Moment hierarchy for the mixed-spin (1, 1/2) Heisenberg model on the PtS net

Spins 1 (A sites) and 1/2 (B sites) sit on the infinite PtS net (square-planar and tetrahedral sites). Its 3D cell has four sites (A1, A2, B1, B2), and B1(0,1,0) is B1 shifted by (0,1,0) cells. Each cell's eight bonds are equivalent, with J = 1: A1–B1, A1–B1(0,1,0), A1–B2, A1–B2(0,1,0), A2–B1, A2–B1(1,0,0), A2–B2(0,0,−1), A2–B2(1,0,−1).
H = Σ J Sᵢ·Sⱼ counts each bond once, with ħ = 1. Bound the ground-state energy per site, e.

Bounds and proved ranges are rounded outwards (lower ends down, upper ends up). Gaps and percentages come from the printed numbers.

Let c be the mean of ⟨S·S⟩ over the bonds. Then e = 2c. Squares give a first bound. Their four-spin terms cancel by S×S = iS, and an unbonded pair is given its extreme S·S.
Let S be B1's spin, and L the sum over A1, A1(0,−1,0), A2, A2(−1,0,0). For U = −5S − 0.5 L + iS×L and V = 2.5 + S·L,
  0 ≤ U†·U + V² = 25 + 18S·L + L².
On average S·L = 4c and L² ≤ 20, so 72c ≥ −45.
Multiplying by 1/36 gives e ≥ −1.2500.

Any state bounds e from above. These repeat a unit along the given cell vectors, perhaps with commuting or disjoint gates on top, so that interval arithmetic can evaluate them on the infinite lattice.
optimized unit | repeated by | e ≤
four unentangled spins | (1,0,0) (0,1,0) (0,0,1) | −1 + 10⁻⁶
four spins with 8 commuting gates exp(−iθSᶻSᶻ), one a bond, in local axes | (1,0,0) (0,1,0) (0,0,1) | −1.1799
one 12-site cluster | (2,−1,0) (1,1,0) (0,0,1) | −1.1169
two 12-site clusters joined by two 4-site, four 3-site and two 2-site gates | (2,−1,0) (1,1,1) (1,1,−1) | −1.1716

The matrix ⟨P†Q⟩ over any list of operators is positive semidefinite in every state. A ground state averaged over symmetries keeps its energy, so entries can be equated under translations and 16 point operations, and many vanish or coincide by spin symmetries and time reversal. Optimizing over the remaining entries, or moments, is a semidefinite program, whose dual certificate is verified in interval arithmetic. Lists are centred on A1 and B1, with 1 included, and reach is the sum of an operator's sites' distances from the centre, in bonds. For example, with A1, B1, B2 as sites 0 to 2, the matrix's real part, summed over components, includes
P \ Q | S₀ | S₁ | S₂ | iS₀×S₁ | iS₀×S₂
S₀ | 2 | c | c | −c | −c
S₁ | c | 3/4 | ⟨S₁·S₂⟩ | c | 0
S₂ | c | ⟨S₁·S₂⟩ | 3/4 | 0 | c
iS₀×S₁ | −c | c | 0 | 1 − (1/2)c | 2⟨S₁·S₂⟩ − Re⟨(S₀·S₁)(S₀·S₂)⟩
iS₀×S₂ | −c | 0 | c | 2⟨S₁·S₂⟩ − Re⟨(S₀·S₁)(S₀·S₂)⟩ | 1 − (1/2)c

rung | operators added (how many at each centre) | moments | e ≥ | relative gap to −1.1799 | seconds
1 | Sᵢ to reach 1 (5+5) | 6 | −2.4495 | 108% | <0.1
2 | Sᵢ to reach 4 (81+81) | 126 | −2.4495 | 108% | 0.1
3 | Sᵢ·Sⱼ on bonds to reach 5 (44+44) | 230 | −1.5448 | 31% | 0.2
4 | Sᵢ×Sⱼ on bonds to reach 5 (44+44) | 431 | −1.2802 | 8.5% | 0.7
5 | rank-2 SᵢSⱼ on bonds to reach 5 (44+44) | 431 | −1.2802 | 8.5% | 0.7
6 | products of spins two steps apart to reach 2 (48+48) | 800 | −1.2185 | 3.3% | 1
7 | three-spin products to reach 3 (72+72) | 1397 | −1.2139 | 2.9% | 4
8 | Sᵢ to reach 6 (237+235); Sᵢ×Sⱼ on bonds to reach 7 (112+112); products of spins two steps apart to reach 4 (168+168); three-spin products to reach 4 (80+80) | 4390 | −1.2106 | 2.6% | 62
Rank 2 is the symmetric traceless part of the tensor product, and pairs two steps apart get all three products. Three-spin products live on connected triples, as Sᵢ(Sⱼ·Sₖ) and Sᵢ·(Sⱼ×Sₖ). The levels of a four-arm star require 4c ≥ −2.5, but rungs 1, 2, 3, 4 and 5 have −4.899, −4.899, −3.090, −2.560 and −2.560. Rung 6 has −2.437.

Starting from rung 7's −1.2139, each group of operators is either dropped or extended by one shell, and the extensions' gains were used to choose rung 8:
operators | e ≥ if dropped | next reach (how many) | moments | e ≥ if extended
Sᵢ | −1.2254 | 5 (145+145) | 1916 | −1.2135
Sᵢ·Sⱼ on bonds | −1.2142 | 7 (112+112) | 1676 | −1.2139
Sᵢ×Sⱼ on bonds | −1.2323 | 7 (112+112) | 1953 | −1.2123
rank-2 SᵢSⱼ on bonds | −1.2139 | 7 (112+112) | 2232 | −1.2139
products of spins two steps apart | −1.2176 | 4 (168+168) | 2377 | −1.2117
three-spin products | −1.2185 | 4 (80+80) | 1512 | −1.2138
Dropping Sᵢ×Sⱼ on bonds costs most, 0.0184 or 54% of that rung's gap. Of the extensions that were run, that of products of spins two steps apart gains most, 0.0022 or 6.5% of that rung's gap. Adding Sᵢ·Sⱼ on bonds gained 0.9047 at first, but only 0.0003 of that is lost by dropping them now.

Rung 8 raises the −1.2500 worked out above to −1.2106, with a separate certificate that isn't printed. So −1.2106 ≤ e ≤ −1.1799, which is 0.1799 to 0.2106 below the unentangled state's −1. Quantum Monte Carlo on 1024 sites at temperature 1/20 gives an uncertified −1.1999 ± 0.0002, 35% of the way from the lower bound to the upper. Minimizing and maximizing a mean under rung 7 and e ≤ −1.1799 bounds it too.
symmetry-averaged mean | rung 8, uncertified | proved range
S·S on A1–A1(0,1,0) (2 steps) | 0.937 | 0.750 to 0.994
S·S on A1–A2 (2 steps) | 0.903 | 0.743 to 0.975
S·S on A1–B1(1,0,0) (3 steps) | −0.401 | −0.508 to −0.212
S·S on A1–B1(0,0,1) (3 steps) | −0.406 | −0.531 to −0.202
S·S on A1–A1(1,0,0) (4 steps) | 0.893 | ≥ 0.321